Is there a gap in a qubit chain with the move 011 ↔ 110?

Each site of an infinite chain has the states |0⟩, |1⟩, and H = Σhᵢ, where hᵢ acts on 3 consecutive sites as P₁, the projector on
P₁: |011⟩ − |110⟩
Bound Δ, the infimum of the positive spectrum over all finite defects and domain walls between zero-energy states.

Lower bounds on the levels εₘ are rounded down.

The moves conserve the count N(1). Up to period 3, the repeating patterns on which no term acts are 0, 1, 01 and 001.

On 4 sites, h₁+h₂ splits the strings on which it acts into connected classes:
0011 0110 1100: [[1,−1,0], [−1,2,−1], [0,−1,1]]/2, eigenvalues 0, 1/2, 3/2
0111 1101 (and 1 more with this spectrum): [[1,−1], [−1,1]]/2, eigenvalues 0, 1

On 5 sites, h₁+h₂+h₃ has these classes:
00011 00110 01100 11000: [[1,−1,0,0], [−1,2,−1,0], [0,−1,2,−1], [0,0,−1,1]]/2, characteristic polynomial x(x − 1)(2x² − 4x + 1), eigenvalues 0, (2 − √2)/2, 1, (2 + √2)/2
00111 01101 11001 (and 3 more with this spectrum): [[1,−1,0], [−1,2,−1], [0,−1,1]]/2, eigenvalues 0, 1/2, 3/2
10111 11101: [[1,−1], [−1,1]]/2, eigenvalues 0, 1

On 6 sites, h₁+h₂+h₃+h₄ has these lowest classes:
000011 000110 001100 011000 110000: [[1,−1,0,0,0], [−1,2,−1,0,0], [0,−1,2,−1,0], [0,0,−1,2,−1], [0,0,0,−1,1]]/2, characteristic polynomial x(4x² − 6x + 1)(4x² − 10x + 5), eigenvalues 0, (3 − √5)/4, (5 − √5)/4, (3 + √5)/4, (5 + √5)/4
000111 001101 011001 110001 (and 3 more with this spectrum): [[1,−1,0,0], [−1,2,−1,0], [0,−1,2,−1], [0,0,−1,1]]/2, characteristic polynomial x(x − 1)(2x² − 4x + 1), eigenvalues 0, (2 − √2)/2, 1, (2 + √2)/2

Lower bounds. Let εₘ be the least nonzero level of m consecutive terms with open ends. Terms more than 2 apart commute, so their products are ≥ 0, and ‖h‖ ≤ 1. Squaring the block and adding its translates, as Knabe did, then gives Δ ≥ (mεₘ − 2²)/(m − 2), which no length below makes positive. A semidefinite program also looks for a γ for which H² − γH splits into positive m-term pieces and positive distant products, so Δ ≥ γ.
m | largest matrix | εₘ ≥ | in the class of | unknowns in the program | γ | seconds
3 | 4 | 0.2928 | 00011 | 5 | none | 0.01
4 | 6 | 0.1909 | 000011 | 19 | none | 0.02
5 | 10 | 0.1339 | 0000011 | 64 | none | 0.03
6 | 15 | 0.0990 | 00000011 | 203 | none | 0.06
7 | 21 | 0.0761 | 000000011 | – | not run | 0.06
8 | 35 | 0.0603 | 0000000011 | – | not run | 0.1
9 | 56 | 0.0489 | 00000000011 | – | not run | 0.2

Upper bounds. H maps a finite defect in such patterns only to other shapes and positions of it, and any positive level among these is at least Δ (z is the Bloch phase per step, tried at ±1). A search of dozens of defects for low levels gave this example:
- …111 0 111… only hops, in steps of 2. On it 2H = 2 − z − z⁻¹. Its rank is 0 at z = 1 but 1 at z = −1. So a band rises continuously from zero, as about 2.0 times the squared change in wave number.

Hence Δ = 0, and no block of any length could give a positive bound.